Raising a lower bound with T1 and T2 operators, a few at a time: two empty orbitals and two lone pairs of disilene with its Si1–Si2 bond stretched to 3.50 Å

Disilene (H₄Si₂, SMILES [SiH2]=[SiH2], with its heavy atoms numbered from the left), with its Si1–Si2 bond stretched from 2.20 to 3.50 Å. We keep 4 electrons in 4 delocalized RHF/def2-SVP orbitals, named by their main parts, and freeze the other 28. Filled in the mean field: 1 = sp(Si2) + sp(Si1), 2 = sp(Si2) − sp(Si1). Empty: 3 = p(Si1) − p(Si2), 4 = p(Si1) + p(Si2).

Let a_p and b_p remove an up and a down electron from orbital p, and E_pq = a_p†a_q + b_p†b_q. Then H = Σ h_pq E_pq + ½ Σ (pq|rs) (E_pq E_rs − δ_qr E_ps) is defined by these rounded integrals, with h_pq = h_qp and (pq|rs) = (qp|rs) = (rs|pq). Any others are set to zero. That can drop small repulsion integrals. With that and the rounding, this H is only a model of the active space. Energies are in millihartree.
h11 = −1277, h22 = −1165, h33 = −958, h44 = −947, h13 = −55, h24 = 59
(11|11) = 332, (11|22) = 311, (11|33) = 266, (11|44) = 276, (22|22) = 312, (22|33) = 265, (22|44) = 263, (33|33) = 263, (33|44) = 263, (44|44) = 277
(12|12) = 118, (13|13) = 33, (14|14) = 35, (23|23) = 47, (24|24) = 28, (34|34) = 100
(11|13) = 20, (11|24) = −34, (22|13) = −7, (22|24) = −14, (33|24) = −5, (44|13) = 18, (44|24) = −22
(12|14) = −24, (12|23) = −49, (12|34) = −79, (13|24) = −27, (14|23) = −16, (14|34) = 26, (23|34) = 37

E₀ is the lowest energy of this finite-basis H for N↑ = 2 up and N↓ = 2 down electrons. Write u_p = a_p†a_p and d_p = b_p†b_p for the occupations. ⟨H⟩ is linear in the moments, the expectation values of normal-ordered products, which make up the reduced density matrices (RDMs). As H is real, we can take the state to be real, so that a product and its adjoint have the same moment. We also average every state over exchanging up and down, so that ⟨d1⟩ = ⟨u1⟩ and so on. Minimizing ⟨H⟩ over all values of the moments that meet a chosen set of necessary conditions is a semidefinite program, and gives a lower bound (the variational 2-RDM method, or bootstrap).

The N-representability conditions that we impose are:
- Sum rules: ⟨(N↑ − 2)X⟩ = ⟨(N↓ − 2)X⟩ = 0, where X is 1, a_p†a_q or b_p†b_q.
- The square O†O has ⟨O†O⟩ ≥ 0 for every real combination O of the operators in a chosen basis, so that their moment matrix ⟨A†B⟩ is positive semidefinite. It has a block for each way of changing N↑ and N↓, up to exchanging them: a†a (with b†b and 1), a†b, aa, ba, a†a†, a†b†, a and a†. Complete blocks give the P (pair), Q (hole pair) and G (particle–hole) conditions.

For a cubic operator O, the three-body terms cancel in the anticommutator {O†, O} = O†O + OO†, which we take as its square. So ⟨{O†, O}⟩ ≥ 0 is one more condition on the same moments (Erdahl). Cubic operators in the basis get blocks of their own, with entries ⟨{A†, B}⟩. The blocks are a†aa (with b†ba) and b†aa, which if complete give the T2 condition, and aaa and baa, which give T1. As in the T2′ condition, block a†aa can also take linear operators L′ and L″, through ⟨(O + L′)†(O + L′) + (O + L″)(O + L″)†⟩ ≥ 0. We still write this as ⟨{O†, O}⟩, counting L′ and L″ among O's terms and marking them, as in a1′ and a1″.

This H is small enough to diagonalize, so we do that first. To make a trial state, we take the main kets of the exact lowest state, and optimize and round their amplitudes. This trial state, which we don't normalize, gives an upper bound. In its kets, pq creates the singlet pair a_p†b_q† + a_q†b_p†, and pp creates a_p†b_p†.
ψ = 500|11 22⟩ − 85|11 33⟩ − 41|12 34⟩ − 41|22 44⟩ − 20|14 23⟩ − 17|11 44⟩ − 16|22 33⟩ + 11|33 44⟩ + 10|13 22⟩ + 7|11 24⟩ − 3|13 44⟩
Its energy is U ≈ −3251.455, and its correlation energy, counted from its first ket, is 19.5. The orbitals hold 1.96, 1.92, 0.08 and 0.04 electrons. By the gap we mean U minus the lower bound, and by a gain or loss a rise or fall of the lower bound. We also use E₀ to judge our progress and decide when to stop.

We start with every linear and quadratic operator in the basis. The bound is then −3252.381.

At each step we look for single operators or small groups that would rule out the current minimizer, and shortlist them, mainly by cheap estimates that use ψ. We try each candidate by solving again, and keep the one that raises the bound most per operator. Those that we show or work through are picked afterwards: the winner, and a sample that favours large gains and violations. Choices are made before rounding, and ties or very near ties are broken arbitrarily. Gains, losses and computed bounds follow from the rounded gaps, so a very small gain or loss shows as zero. Moments, matrix entries, weights and other diagnostics are each rounded from unrounded values, so they can disagree in the last digits, or show as zero when small. Numbers are computed in floating point unless they are called proved. Proved bounds are rounded outwards, and the windows between them come from the printed numbers, as do percentages. By the minimizer we mean the optimal moments, taken near their analytic centre if they aren't unique.

Step 1. The gap is 0.926. We try 24 candidates, and show 4.
Gains from some candidates: b1†a2a1 and b4†a4a2 → 0.033; b1†a3a1 and b2†a4a1 → 0.043; b1†a3a1, b2†a4a1 and b4†a3a2 → 0.075; b4a4a1, b2a3a2 and b1a4a2 → 0.075.
A larger group can help where its members can't. So when progress is slow, we may also add many of a block's operators at once, and repeatedly drop those that the certificate needs least. Of the groups along the way that are small enough for one step (never over 14) and keep over 15% of the gain that the pruning starts with, we take the one that gains most per operator. Blocks that are hardly violated or lack fewer than four operators are left out. A dash means that the operators added gain too little to be worth pruning, or that pruning left no such group. In block a†aa the pruning starts from only 64 of the missing operators.
block | lowest eigenvalue if complete | missing operators | gain from all | group left by pruning | its gain | per operator
a†aa | −0.0051 | 96 | 0.905 | b1†b3a1, b2†b4a1, b2†b1a2, b2†b3a2, d2a3, b2†b1a4, b4†b3a4, a3″ | 0.331 | 0.041
b†aa | −0.0023 | 24 | 0.844 | b1†a3a1, b1†a4a2, b2†a3a2, b3†a3a1, b3†a4a2, b4†a2a1, b4†a4a1, b4†a3a2, b4†a4a3 | 0.599 | 0.067
baa | −0.0023 | 24 | 0.844 | b4a2a1, b1a3a1, b3a3a1, b2a4a1, b4a4a1, b4a3a2, b1a4a2, b3a4a2, b4a4a3 | 0.599 | 0.067
We keep b1†a3a1, b1†a4a2, b2†a3a2, b3†a3a1, b3†a4a2, b4†a2a1, b4†a4a1, b4†a3a2 and b4†a4a3.

The dual solution is a certificate: it writes ⟨H⟩ as the bound plus nonnegative terms, such as weighted squares. A term's slack is its value in ψ, so the slacks add up to the gap and show where the bound, or ψ, falls short. In a tight certificate, an operator's square can therefore have a large weight only if the operator nearly annihilates ψ. A certificate's split into squares isn't unique, so squares that we quote in different places can come from different splits. If a square averages to −v at the minimizer, forcing it up to zero should raise the bound by about kv²/2, where k is its stiffness. A new operator often gains more than that, since it allows other squares too. One extra solve gives the stiffness of every square: 1/k = gᵀ(∇²Φ)⁻¹g, where g is the gradient of that average with respect to the independent moments, and Φ = −μ Σ log det is the interior-point solver's barrier, summed over the blocks and scalar inequalities, at the central path's point with μ = gap/200.

Step 2. The gap is 0.327. We try 22 candidates, and show 7.
Terms with most slack, taking at most one from each block: the square of a1†a2 + b1†b2 − 0.93 a2†a3 − 0.93 b2†b3 + … with weight 39 has 0.10; the square of b4†a3a2 − 0.66 b4†a4a1 + 0.6 b3†a3a1 + 0.55 b4†a4a3 + … with weight 139 has 0.05.
(a) The minimizer has ⟨u4d4⟩ = 0.0098 (0.0080 in ψ). For A = b3†a4a2, B = b4†a4a1, C = b2†a4a3 and D = b4†a2a1,
⟨{A†, A}⟩ = ⟨u3⟩ + ⟨u2u4⟩ − ⟨u2d3⟩ − ⟨u3d4⟩ = 0.033421
⟨{A†, B}⟩ = −⟨a1†b3†b4a2⟩ = −0.019428, ⟨{B†, B}⟩ = ⟨u4⟩ + ⟨u1u4⟩ − ⟨u1d4⟩ − ⟨u4d4⟩ = 0.012618
⟨{A†, C}⟩ = −⟨a2†b2†b3a3⟩ = 0.16173, ⟨{B†, C}⟩ = −⟨a1†b2†b4a3⟩ = −0.07970, ⟨{C†, C}⟩ = ⟨u2⟩ − ⟨u2d3⟩ − ⟨u2d4⟩ + ⟨u3u4⟩ = 0.943
⟨{A†, D}⟩ = ⟨a1†b3†b4a4⟩ = −0.0039, ⟨{B†, D}⟩ = ⟨u1a2†a4⟩ − ⟨d4a2†a4⟩ = 0.0170, ⟨{C†, D}⟩ = 0, ⟨{D†, D}⟩ = ⟨u4⟩ + ⟨u1u2⟩ − ⟨u1d4⟩ − ⟨u2d4⟩ = 0.94
So O = A + B − 0.09C − 0.014D has ⟨{O†, O}⟩ = −0.00013, against 0.000011 in ψ.
Adding b2†a4a3 would give the enlarged matrix the lowest eigenvalue −0.00056, whose eigenvector's square has stiffness 260000, which suggests a gain of 0.041. It gains 0.079.
(b) The minimizer has ⟨u4⟩ = 0.0191 (0.0177 in ψ) and ⟨u3⟩ = 0.0396 (0.0386 in ψ). For A = b1a4a3 and B = b3a4a1,
⟨{A†, A}⟩ = 1 − ⟨u1⟩ − ⟨u3⟩ − ⟨u4⟩ + ⟨u1d3⟩ + ⟨u1d4⟩ + ⟨u3u4⟩ = 0.0028
⟨{A†, B}⟩ = ⟨a1†b3†b1a3⟩ = 0.0076, ⟨{B†, B}⟩ = 1 − ⟨u1⟩ − ⟨u3⟩ − ⟨u4⟩ + ⟨u1u4⟩ + ⟨u1d3⟩ + ⟨u3d4⟩ = 0.0118
So O = A − 0.6B has ⟨{O†, O}⟩ = −0.0021, against 0.00023 in ψ.
Adding b3a4a1 and b1a4a3 would give eigenvalue −0.0015 and stiffness 43000, so we expect 0.048. They gain 0.051, though neither helps alone.
Gains from other candidates: b2†a2a1 → 0.039; b2†a4a1 → 0.040; b3a2a1 and b2a3a1 → 0.003; b1a3a1, b2a3a2 and b3a4a2 → 0.002; b4a3a1 and b3a4a1 → 0.005.
We keep b2†a4a3, which takes two electrons from p(Si1) − p(Si2) and p(Si1) + p(Si2) and puts one into sp(Si2) − sp(Si1).

Step 3. The gap is 0.248. We try 17 candidates, and show 6.
(a) The minimizer has ⟨u2d4⟩ = 0.0149 (0.0144 in ψ). For A = b2†a4a1, B = b1†a3a1 and C = b3†a4a2,
⟨{A†, A}⟩ = ⟨u2⟩ + ⟨u1u4⟩ − ⟨u1d2⟩ − ⟨u2d4⟩ = 0.00281
⟨{A†, B}⟩ = −⟨a1†b4†b3a2⟩ = −0.00287, ⟨{B†, B}⟩ = ⟨u1⟩ + ⟨u1u3⟩ − ⟨u1d1⟩ − ⟨u1d3⟩ = 0.00319
⟨{A†, C}⟩ = −⟨a1†b3†b2a2⟩ = −0.0050, ⟨{B†, C}⟩ = 0, ⟨{C†, C}⟩ = ⟨u3⟩ + ⟨u2u4⟩ − ⟨u2d3⟩ − ⟨u3d4⟩ = 0.033
So O = A + 0.8B + 0.1C has ⟨{O†, O}⟩ = −0.00041, against 0.000016 in ψ.
Adding b2†a4a1 would give eigenvalue −0.00078 and stiffness 45000, so we expect 0.014. It gains 0.057.
(b) The minimizer has ⟨u4⟩ = 0.0190 (0.0177 in ψ) and ⟨u1d3⟩ = 0.0346 (0.0355 in ψ). For A = b1a4a3 and B = b3a4a1,
⟨{A†, A}⟩ = 1 − ⟨u1⟩ − ⟨u3⟩ − ⟨u4⟩ + ⟨u1d3⟩ + ⟨u1d4⟩ + ⟨u3u4⟩ = 0.0029
⟨{A†, B}⟩ = ⟨a1†b3†b1a3⟩ = 0.0074, ⟨{B†, B}⟩ = 1 − ⟨u1⟩ − ⟨u3⟩ − ⟨u4⟩ + ⟨u1u4⟩ + ⟨u1d3⟩ + ⟨u3d4⟩ = 0.0124
So O = A − 0.5B has ⟨{O†, O}⟩ = −0.0014, against 0.00010 in ψ.
Adding b3a4a1 and b1a4a3 would give eigenvalue −0.0011 and stiffness 40000, so we expect 0.024. They gain 0.041, though neither helps alone.
(c) The minimizer has ⟨a1†b3†b1a3⟩ = 0.0074 (0.0066 in ψ; coefficient 66 in ⟨H⟩). For A = b1†a2a1 and B = b3†a3a2,
⟨{A†, A}⟩ = ⟨u1⟩ + ⟨u1u2⟩ − ⟨u1d1⟩ − ⟨u1d2⟩ = 0.0029
⟨{A†, B}⟩ = ⟨a1†b3†b1a3⟩ = 0.0074, ⟨{B†, B}⟩ = ⟨u3⟩ + ⟨u2u3⟩ − ⟨u2d3⟩ − ⟨u3d3⟩ = 0.0124
So O = A − 0.5B has ⟨{O†, O}⟩ = −0.0014, against 0.00010 in ψ.
Adding b1†a2a1 and b3†a3a2 would give eigenvalue −0.0011 and stiffness 40000, so we expect 0.024. They gain 0.041, though neither helps alone.
Gains from other candidates: b1†a2a1, b1†a3a2 and b3†a3a2 → 0.047; b4a3a1 and b1a4a3 → 0.005; b2a3a2, b1a4a2 and b2a4a3 → 0.008.
We keep b2†a4a1, which takes two electrons from sp(Si2) + sp(Si1) and p(Si1) + p(Si2) and puts one into sp(Si2) − sp(Si1). Since b2†a4a1 takes an electron from the nearly empty p(Si1) + p(Si2), and its adjoint puts an electron into the nearly full sp(Si2) + sp(Si1), both nearly annihilate ψ, and its square averages to only 0.0025 there. The new certificate has b2†a4a1 in the square of b2†a4a1 + 0.79 b3†a4a2 + 0.58 b4†a4a1 − 0.58 b2†a3a2 + …, with weight 88, and its cross terms with b2†a4a1 supply 103 of the coefficient 236 of ⟨a2†a4⟩ in ⟨H⟩.

Step 4. The gap is 0.191. We try 17 candidates, and show 7.
Slack in each block or other part of the certificate, leaving out any that rounds to zero: a†a 0.112, a†b 0.037, ba 0.009, a†b† 0.015, b†aa 0.018.
Terms with most slack: the square of a2†a3 + b2†b3 − 0.4 a1†a4 − 0.4 b1†b4 + … with weight 50 has 0.034; the square of a1†b4 − 0.41 a2†b3 − 0.16 a1†b2 + 0.15 a3†b2 + … with weight 107 has 0.034; the square of b2†a3a2 + 0.97 b3†a3a1 + 0.56 b1†a4a2 + 0.41 b4†a3a2 + … with weight 45 has 0.014.
(a) The minimizer has ⟨u3d3⟩ = 0.0302 (0.0287 in ψ) and ⟨u3d4⟩ = 0.0094 (0.0085 in ψ). For A = b3†a4a3 and B = b1†a4a1,
⟨{A†, A}⟩ = ⟨u3⟩ + ⟨u3u4⟩ − ⟨u3d3⟩ − ⟨u3d4⟩ = 0.0023
⟨{A†, B}⟩ = −⟨a1†b3†b1a3⟩ = −0.0072, ⟨{B†, B}⟩ = ⟨u1⟩ + ⟨u1u4⟩ − ⟨u1d1⟩ − ⟨u1d4⟩ = 0.012
So O = A + 0.5B has ⟨{O†, O}⟩ = −0.0019, against 0.00010 in ψ.
Adding b1†a4a1 and b3†a4a3 would give eigenvalue −0.0016 and stiffness 67000, so we expect 0.086. They gain 0.065, though neither helps alone.
(b) The minimizer has ⟨u3d3⟩ = 0.0302 (0.0287 in ψ) and ⟨a2†b3†b2a3⟩ = −0.0039 (−0.0032 in ψ; coefficient 94 in ⟨H⟩). For A = b2†a2a1 and B = b3†a3a1,
⟨{A†, A}⟩ = ⟨u2⟩ + ⟨u1u2⟩ − ⟨u1d2⟩ − ⟨u2d2⟩ = 0.0033
⟨{A†, B}⟩ = −⟨a2†b3†b2a3⟩ = 0.00387, ⟨{B†, B}⟩ = ⟨u3⟩ + ⟨u1u3⟩ − ⟨u1d3⟩ − ⟨u3d3⟩ = 0.0035
So O = A − B has ⟨{O†, O}⟩ = −0.00094, against 0.00019 in ψ.
Adding b2†a2a1 would give eigenvalue −0.0011 and stiffness 130000, so we expect 0.079. It gains 0.067.
(c) The minimizer has ⟨u1d3⟩ = 0.0345 (0.0355 in ψ) and ⟨u3⟩ = 0.0392 (0.0386 in ψ). For A = b3a2a1 and B = b1a3a2,
⟨{A†, A}⟩ = 1 − ⟨u1⟩ − ⟨u2⟩ − ⟨u3⟩ + ⟨u1u2⟩ + ⟨u1d3⟩ + ⟨u2d3⟩ = 0.0023
⟨{A†, B}⟩ = −⟨a1†b3†b1a3⟩ = −0.0072, ⟨{B†, B}⟩ = 1 − ⟨u1⟩ − ⟨u2⟩ − ⟨u3⟩ + ⟨u1d2⟩ + ⟨u1d3⟩ + ⟨u2u3⟩ = 0.012
So O = A + 0.5B has ⟨{O†, O}⟩ = −0.0019, against 0.00010 in ψ.
Adding b3a2a1 and b1a3a2 would give eigenvalue −0.0016 and stiffness 67000, so we expect 0.086. They gain 0.065, though neither helps alone.
Gains from other candidates: b2†a3a1 and b3†a4a3 → 0.007; b3a2a1 and b2a3a1 → 0.031; b4a3a1 and b1a4a3 → 0.006; b3a4a2 and b2a4a3 → 0.009.
We keep b2†a2a1, which takes two electrons from sp(Si2) + sp(Si1) and sp(Si2) − sp(Si1) and puts one into sp(Si2) − sp(Si1). The new certificate has b2†a2a1 in the square of b2†a3a2 − 0.85 b1†a3a1 − 0.84 b2†a2a1 + 0.74 b1†a4a2 + …, with weight 49, and its cross terms with b2†a2a1 supply 83 of the coefficient 168 of ⟨u2a1†a3⟩ in ⟨H⟩.

Step 5. The gap is 0.124. We try 8 candidates.
Slack by part: a†a 0.061, a†b 0.036, ba 0.006, a†b† 0.009, b†aa 0.012.
(a) The minimizer has ⟨u3d3⟩ = 0.0292 (0.0287 in ψ) and ⟨a1†b3†b1a3⟩ = 0.0070 (0.0066 in ψ; coefficient 66 in ⟨H⟩). For A = b3†a4a3, B = b1†a4a1 and C = b3†a3a2,
⟨{A†, A}⟩ = ⟨u3⟩ + ⟨u3u4⟩ − ⟨u3d3⟩ − ⟨u3d4⟩ = 0.00318
⟨{A†, B}⟩ = −⟨a1†b3†b1a3⟩ = −0.00696, ⟨{B†, B}⟩ = ⟨u1⟩ + ⟨u1u4⟩ − ⟨u1d1⟩ − ⟨u1d4⟩ = 0.0128
⟨{A†, C}⟩ = −⟨u3a2†a4⟩ + ⟨d3a2†a4⟩ = 0.0013, ⟨{B†, C}⟩ = 0, ⟨{C†, C}⟩ = ⟨u3⟩ + ⟨u2u3⟩ − ⟨u2d3⟩ − ⟨u3d3⟩ = 0.013
So O = A + 0.5B − 0.1C has ⟨{O†, O}⟩ = −0.00071, against 0.000030 in ψ.
Adding b1†a4a1, b3†a3a2 and b3†a4a3 would give eigenvalue −0.00057 and stiffness 120000, so we expect 0.019. They gain 0.014, though none of them helps alone.
(b) The minimizer has ⟨a1†b3†b1a3⟩ = 0.0070 (0.0066 in ψ; coefficient 66 in ⟨H⟩). For A = b1†a2a1, B = b3†a3a2 and C = b3†a4a3,
⟨{A†, A}⟩ = ⟨u1⟩ + ⟨u1u2⟩ − ⟨u1d1⟩ − ⟨u1d2⟩ = 0.00317
⟨{A†, B}⟩ = ⟨a1†b3†b1a3⟩ = 0.00696, ⟨{B†, B}⟩ = ⟨u3⟩ + ⟨u2u3⟩ − ⟨u2d3⟩ − ⟨u3d3⟩ = 0.0128
⟨{A†, C}⟩ = 0, ⟨{B†, C}⟩ = −⟨u3a2†a4⟩ + ⟨d3a2†a4⟩ = 0.0013, ⟨{C†, C}⟩ = ⟨u3⟩ + ⟨u3u4⟩ − ⟨u3d3⟩ − ⟨u3d4⟩ = 0.003
So O = A − 0.5B + 0.2C has ⟨{O†, O}⟩ = −0.00073, against 0.000036 in ψ.
Adding b1†a2a1, b3†a3a2 and b3†a4a3 would give eigenvalue −0.00057 and stiffness 160000, so we expect 0.026. They gain 0.015, though none of them helps alone.
Gains from other candidates: b1†a2a1 and b3†a3a2 → 0.009; b1†a4a1 and b3†a4a3 → 0.009; b3a2a1, b3a4a1 and b1a3a2 → 0.014; b3a2a1, b3a4a1 and b1a4a3 → 0.015; b3a2a1 and b1a3a2 → 0.009; b3a4a1 and b1a4a3 → 0.009.
We keep b1†a2a1, b3†a3a2 and b3†a4a3.

Step 6. The gap is 0.109. We try 16 candidates, and show 8.
(a) The minimizer has ⟨u2d4⟩ = 0.0150 (0.0144 in ψ). For A = b4†a4a2, B = b1†a2a1 and C = b3†a4a3,
⟨{A†, A}⟩ = ⟨u4⟩ + ⟨u2u4⟩ − ⟨u2d4⟩ − ⟨u4d4⟩ = 0.003313
⟨{A†, B}⟩ = ⟨a1†b4†b1a4⟩ = −0.003245, ⟨{B†, B}⟩ = ⟨u1⟩ + ⟨u1u2⟩ − ⟨u1d1⟩ − ⟨u1d2⟩ = 0.00361
⟨{A†, C}⟩ = −⟨a2†b3†b4a3⟩ = −0.00131, ⟨{B†, C}⟩ = 0, ⟨{C†, C}⟩ = ⟨u3⟩ + ⟨u3u4⟩ − ⟨u3d3⟩ − ⟨u3d4⟩ = 0.00361
So O = A + 0.9B + 0.4C has ⟨{O†, O}⟩ = −0.000074, against 0.00013 in ψ.
Adding b4†a4a2 would give eigenvalue −0.000042 and stiffness 2500000, so we expect 0.002. It gains 0.003.
(b) For A = b1†a2a1, B = b4†a3a1, C = b2†a3a1 and D = b1†a4a3,
⟨{A†, A}⟩ = ⟨u1⟩ + ⟨u1u2⟩ − ⟨u1d1⟩ − ⟨u1d2⟩ = 0.003605
⟨{A†, B}⟩ = −⟨a1†b3†b2a4⟩ = −0.00986, ⟨{B†, B}⟩ = ⟨u4⟩ + ⟨u1u3⟩ − ⟨u1d4⟩ − ⟨u3d4⟩ = 0.0342
⟨{A†, C}⟩ = −⟨a1†b3†b2a2⟩ = −0.00437, ⟨{B†, C}⟩ = ⟨a2†a4⟩ − ⟨d1a2†a4⟩ − ⟨d3a2†a4⟩ = 0.0000, ⟨{C†, C}⟩ = ⟨u2⟩ + ⟨u1u3⟩ − ⟨u1d2⟩ − ⟨u2d3⟩ = 0.0342
⟨{A†, D}⟩ = ⟨a1†a2†a4a3⟩ = 0.0397, ⟨{B†, D}⟩ = ⟨a1†b1†b4a4⟩ = −0.084, ⟨{C†, D}⟩ = ⟨a1†b1†b4a2⟩ = 0.000, ⟨{D†, D}⟩ = ⟨u1⟩ − ⟨u1d3⟩ − ⟨u1d4⟩ + ⟨u3u4⟩ = 0.94
So O = A + 0.24B + 0.13C − 0.02D has ⟨{O†, O}⟩ = −0.00012, against 0.000024 in ψ.
Adding b1†a4a3, b2†a3a1 and b4†a3a1 would give eigenvalue −0.00022 and stiffness 550000, so we expect 0.013. They gain 0.023, and separately they gain 0.000, 0.001 and 0.000.
Gains from other candidates: b1†a4a1 → 0.000; b1†a3a2, b1†a4a3 and b4†a3a1 → 0.011; b2†a3a1 → 0.001; b2†a3a1 and b4†a4a2 → 0.008; b3†a2a1 → 0.000; b3a4a1, b2a4a2 and b1a4a3 → 0.001.
We keep b1†a4a3, b2†a3a1 and b4†a3a1. The new certificate has b1†a4a3 in the square of b3†a3a2 + 0.82 b1†a2a1 + 0.67 b4†a3a1 − 0.06 b1†a4a3 + …, with weight 72, and its cross terms with b1†a4a3 supply −6.9 of the coefficient −44 of ⟨a1†a2†a4a3⟩ in ⟨H⟩.

Step 7. The gap is 0.086. We try 6 candidates, and show 4.
add | lowest eigenvector of the enlarged matrix | eigenvalue −v | eigenvector's square in ψ | k | kv²/2 | gain
b1†a3a2 | 0.6 b1†a3a2 + 0.5 b1†a2a1 + 0.4 b3†a3a2 + 0.3 b4†a3a1 + … | −0.00011 | 0.000009 | 230000 | 0.001 | 0.002
b3†a2a1 | 0.7 b3†a3a2 + 0.5 b1†a2a1 + 0.4 b4†a3a1 − 0.01 b3†a2a1 + … | −0.0000030 | 0.000013 | 15000000 | <0.001 | 0.000
b3†a4a1 | 0.8 b3†a4a1 + 0.6 b3†a4a3 − 0.2 b2†a3a1 + 0.1 b4†a3a1 + … | −0.000081 | 0.000035 | 280000 | 0.001 | 0.001
b4†a4a2 | 0.7 b3†a3a2 + 0.5 b4†a3a1 − 0.5 b4†a4a2 + 0.2 b1†a2a1 + … | −0.0000065 | 0.0000062 | 15000000 | <0.001 | 0.001
We keep b1†a3a2, which takes two electrons from sp(Si2) − sp(Si1) and p(Si1) − p(Si2) and puts one into sp(Si2) + sp(Si1). Since b1†a3a2 puts an electron into the nearly full sp(Si2) + sp(Si1), and its adjoint puts an electron into the nearly full sp(Si2) − sp(Si1), both nearly annihilate ψ, and its square averages to only 0.0022 there. The new certificate has b1†a3a2 in the square of b3†a3a2 + 0.47 b4†a3a1 + 0.16 b1†a3a2 + 0.12 b2†a3a1 + …, with weight 88.

With 19 operators added, the bound is −3251.539 and the gap is 0.084. We stop here, after trying two more steps and undoing them, because they gain little per operator. The first one's best candidate, b3†a4a1 and b4†a4a2, would gain 0.001, which is only 0.0005 per operator. Adding many operators at once and pruning them gives no better small group.

To judge what completing one block would gain, we can add up kv²/2 over the negative eigenvectors that it would have at the last minimizer:
block | lowest eigenvalue | Σ kv²/2 | gain
a†aa | −0.00056 | 0.12 | 0.063
b†aa | −0.000012 | 0.001 | 0.002
aaa | 0 | 0 | 0.000
baa | −0.000012 | 0.001 | 0.002
Completing every cubic block would leave a gap of 0.020.

A cheaper search takes the candidate with the highest score per operator at each step, without trying the others. Let −v be the lowest eigenvalue that the candidate's block would have at the minimizer, and s the average in ψ of that eigenvector's square. From the same start, each score picks up to 15 operators, and stops sooner if it finds no candidate that fits. These are its picks, and the gap after each:
By the violation v: b1†a3a1 and b2†a4a1 → 0.883; b4†a4a3 → 0.837; b2†a3a2 → 0.768; b4†a3a2 → 0.627; b3†a3a1 → 0.599; b2†a2a1 → 0.538; b3†a4a2 → 0.500; b4†a4a1 → 0.372; b2†a4a3 → 0.231; b4†a2a1 → 0.158; b1†a2a1 and b3†a3a2 → 0.147; b1†a4a2 → 0.115; b2†a3a1 → 0.108.
By the relative violation v/(v + s): b1†a3a1 and b2†a3a2 → 0.925; b4†a4a3 → 0.903; b2†a4a1 → 0.768; b3†a4a2 → 0.645; b3†a3a1 → 0.598; b2†a2a1 → 0.533; b4†a4a1 → 0.446; b2†a4a3 → 0.367; b4†a3a2 → 0.231; b1†a4a2 → 0.171; b4†a2a1 → 0.124; b1†a2a1 and b3†a3a2 → 0.115; b2†a3a1 → 0.108.
By their product v²/(v + s): b1†a3a1 and b2†a4a1 → 0.883; b4†a4a3 → 0.837; b2†a3a2 → 0.768; b3†a4a2 → 0.645; b3†a3a1 → 0.598; b2†a2a1 → 0.533; b4†a4a1 → 0.446; b2†a4a3 → 0.367; b4†a3a2 → 0.231; b1†a2a1 and b3†a3a2 → 0.215; b1†a4a2 and b4†a2a1 → 0.115; b2†a3a1 → 0.108.
By the estimate kv²/2, capped at gap × v/(v + s): b1†a3a1 and b2†a4a1 → 0.883; b4†a4a3 → 0.837; b2†a3a2 → 0.768; b3†a4a2 → 0.645; b2†a4a2, b3†a3a2 and b3†a4a3 → 0.524; b1†a4a3, b4†a3a1 and b4†a4a2 → 0.428; b3†a3a1 → 0.373; b1†a3a2 → 0.303; b1†a4a2 and b4†a2a1 → 0.195.
The search above, which also added many operators at once and pruned them, left 0.109 after 15 operators.

The sum-of-squares certificate for the conditions that we chose, rounded to rational numbers and verified in exact arithmetic, proves E₀ ≥ −3251.540. These are some of its main squares:
weight | operator | slack
199 | b2†a4a1 + 0.73 b1†a3a1 − 0.54 b2†a3a2 + 0.42 b3†a4a2 + … | 0.0005
138 | b3†a3a1 + 0.63 b4†a4a3 + 0.62 b2†a3a2 − 0.46 b3†a4a2 + … | 0.010
113 | b1†a2a1 + 0.36 b4†a3a1 + 0.26 b3†a3a2 + 0.17 b2†a3a1 + … | 0.001
90 | b3†a3a2 + 0.48 b4†a3a1 + 0.16 b1†a3a2 + 0.13 b2†a3a1 + … | 0.0004
78 | b2†a3a2 + 0.64 b1†a4a2 + 0.44 b4†a4a3 − 0.42 b4†a3a2 + … | 0.007
30 | b1†a3a1 − 0.83 b4†a4a3 − 0.61 b4†a3a2 − 0.41 b1†a4a2 + … | 0.001

With the trial state, we have proved −3251.540 ≤ E₀ ≤ −3251.455, a window of 0.085, or 0.44% of ψ's correlation energy. Our earlier diagonalization gave E₀ ≈ −3251.470, so the lower bound is off by 0.070 and the upper by 0.015.